Seven strictly correlated electrons in a power-law cloud

In continuous three-dimensional space, seven electrons have a density ρ ∝ (1 + r²/4)⁻⁴. Pairs at distance d repel with w = 1/d. V is the least mean repulsion of any plan, a joint distribution of the 7 positions with density ρ.

Bounds on V and on integrals are rounded outwards (lower ones down, upper ones up), and percentages come from the printed numbers unless stated otherwise. The tangent's constant term is rounded down.

For a closed-form bound, project each position stereographically to a unit vector X in four dimensions, with r = 1.4 on the equator. Then 1/d = cc′/|X − X′| for c² = 2.8/(1.96 + r²). By its tangent in |X − X′|² near 1.55², 1/|X − X′| is at least 0.6991 + 0.2685 X·X′. The pair sums are squares of Σc and ΣcX less self-terms, and a mean square is at least the squared mean. With ∫ρc ≥ 5.643, ∫ρc² ≤ 4.864 and |∫ρcX| ≥ 0.51, this gives V ≥ ½[0.6991(5.643² − 4.864) + 0.2685(0.51² − 4.864)] ≥ 8.81.

Upper bounds. The mean number N(r) within r is 1, 2, … at r = 0.777, 1.07, 1.33, 1.63, 2.01, 2.62. Cut ρ into 1400 thin shells of equal weight, deal them into 200 equally likely configurations, optimize each one's angles and rotate it at random. Placing electrons at N(r) = t, 1 + t, 2 + t, … for 0 < t < 1 gives V ≤ 9.0510, the zigzag t, 2 − t, 2 + t, 4 − t, 4 + t, … gives 8.9960, and annealing the deal gives 8.9878 (3 s).

Lower bounds. Suppose w ≥ g = u(r) + u(r′) + Σ_{l≤L} K_l(r, r′) P_l(cos θ) at all radii and mutual angles θ, where each kernel K_l is positive semidefinite. Summed over all pairs and self-pairs, its term is a sum of squared multipole moments, which average at least those of ρ (zero for l > 0). So V ≥ 6∫ρu + ½∬ρρK₀ − ½Σ∫ρK_l(r, r). A semidefinite program finds g in 18 radial splines, and interval arithmetic checks it everywhere, lowering it slightly where needed. Gaps to the best plan are relative to its repulsion:
L | unknowns | V ≥ | gap | time | g at r = r′ = 1.5
0 | 171 | 7.1548 | 20% | 5 s | 0.333
1 | 342 | 8.8296 | 1.8% | 8 s | 0.466 + 0.179 cos θ
2 | 513 | 8.9766 | 0.12% | 15 s | 0.503 + 0.232 cos θ + 0.063 P₂
3 | 684 | no gain | 0.12% | 16 s | 0.503 + 0.232 cos θ + 0.063 P₂
4 | 855 | no gain | 0.12% | 20 s | 0.503 + 0.232 cos θ + 0.063 P₂
Terms of g under 0.0005 in size are left out.

So 8.9766 ≤ V ≤ 8.9878. What follows is uncertified. In the best plan, multipole fluctuations account for 5% of the unrounded gap (l = 0), 27% (l = 1) and 17% (l = 2). The rest is any other l, w − g on the plan's pairs, and discretization.

The bound's derivative approximates the Kantorovich potential v = δV/δρ; a trap −v would balance the repulsion. The last three columns are averages over the best plan, for an electron at r and for the count within r:
r | N(r) | ρ | v − v(4.2) | r² × outward force | distance to nearest neighbour | count's variance
0.42 | 0.20 | 0.60 | 2.68 | 0.14 | 1.4 | 0.16
0.63 | 0.59 | 0.49 | 2.51 | 0.38 | 1.4 | 0.24
0.85 | 1.23 | 0.37 | 2.28 | 0.79 | 1.4 | 0.18
1 | 1.76 | 0.29 | 2.12 | 1.13 | 1.5 | 0.26
1.2 | 2.50 | 0.21 | 1.90 | 1.60 | 1.5 | 0.94
1.4 | 3.24 | 0.14 | 1.68 | 2.07 | 1.6 | 0.87
1.6 | 3.91 | 0.098 | 1.48 | 2.50 | 1.7 | 0.17
1.8 | 4.49 | 0.066 | 1.29 | 2.90 | 1.8 | 0.61
2.1 | 5.20 | 0.036 | 1.04 | 3.43 | 2.0 | 0.97
2.4 | 5.71 | 0.020 | 0.819 | 3.85 | 2.3 | 0.56
3.1 | 6.41 | 0.0053 | 0.418 | 4.58 | 2.8 | 0.24
4.2 | 6.80 | 0.00083 | 0 | 5.18 | 3.7 | 0.16

How closely the rounded series for g follow w at r = r′ = 1.5 (rounded and not yet lowered, they can slightly exceed it):
θ | w | L = 1 | L = 2 | L = 3
15° | 2.554 | 0.639 | 0.784 | 0.784
30° | 1.288 | 0.621 | 0.743 | 0.743
45° | 0.871 | 0.593 | 0.683 | 0.683
60° | 0.667 | 0.556 | 0.611 | 0.611
75° | 0.548 | 0.512 | 0.538 | 0.538
90° | 0.471 | 0.466 | 0.472 | 0.472
105° | 0.420 | 0.420 | 0.418 | 0.418
120° | 0.385 | 0.377 | 0.379 | 0.379
150° | 0.345 | 0.311 | 0.341 | 0.341
180° | 0.333 | 0.287 | 0.334 | 0.334

Each program's dual is a relaxed pair distribution. In any plan 7 + 2⟨Σ_{i<j} P_l(cos θ)⟩ is a mean square, but these distributions need to keep it nonnegative only for l ≤ L:
l | L = 1 | L = 2 | L = 3 | plan
1 | 0.4 | 0.3 | 0.3 | 0.7
2 | −9 | 1.3 | 1.3 | 0.6
3 | 16 | 2.7 | 2.8 | 1.1
4 | 15 | 20 | 20 | 21
5 | −0.2 | 1.0 | 0.7 | 1.7
6 | 5 | 11 | 11 | 9

Some of the plan's configurations, as radii and angles from the outermost, with their repulsion before rounding:
2.4 at 0°, 2.1 at 96°, 2.1 at 95°, 1.3 at 86°, 1.3 at 85°, 1.2 at 178°, 0.33 at 51°: repulsion 9.30
3.5 at 0°, 1.9 at 100°, 1.9 at 99°, 1.4 at 83°, 1.4 at 82°, 0.95 at 175°, 0.49 at 30°: repulsion 9.05
4.9 at 0°, 1.7 at 97°, 1.7 at 95°, 1.5 at 87°, 1.5 at 85°, 0.81 at 176°, 0.59 at 13°: repulsion 8.80
3.6 at 0°, 2.2 at 109°, 2.2 at 109°, 1.2 at 75°, 1.2 at 75°, 0.87 at 170°, 0.67 at 51°: repulsion 8.92
3.0 at 0°, 2.6 at 113°, 2.5 at 111°, 1.1 at 74°, 1.1 at 73°, 0.94 at 170°, 0.74 at 66°: repulsion 8.90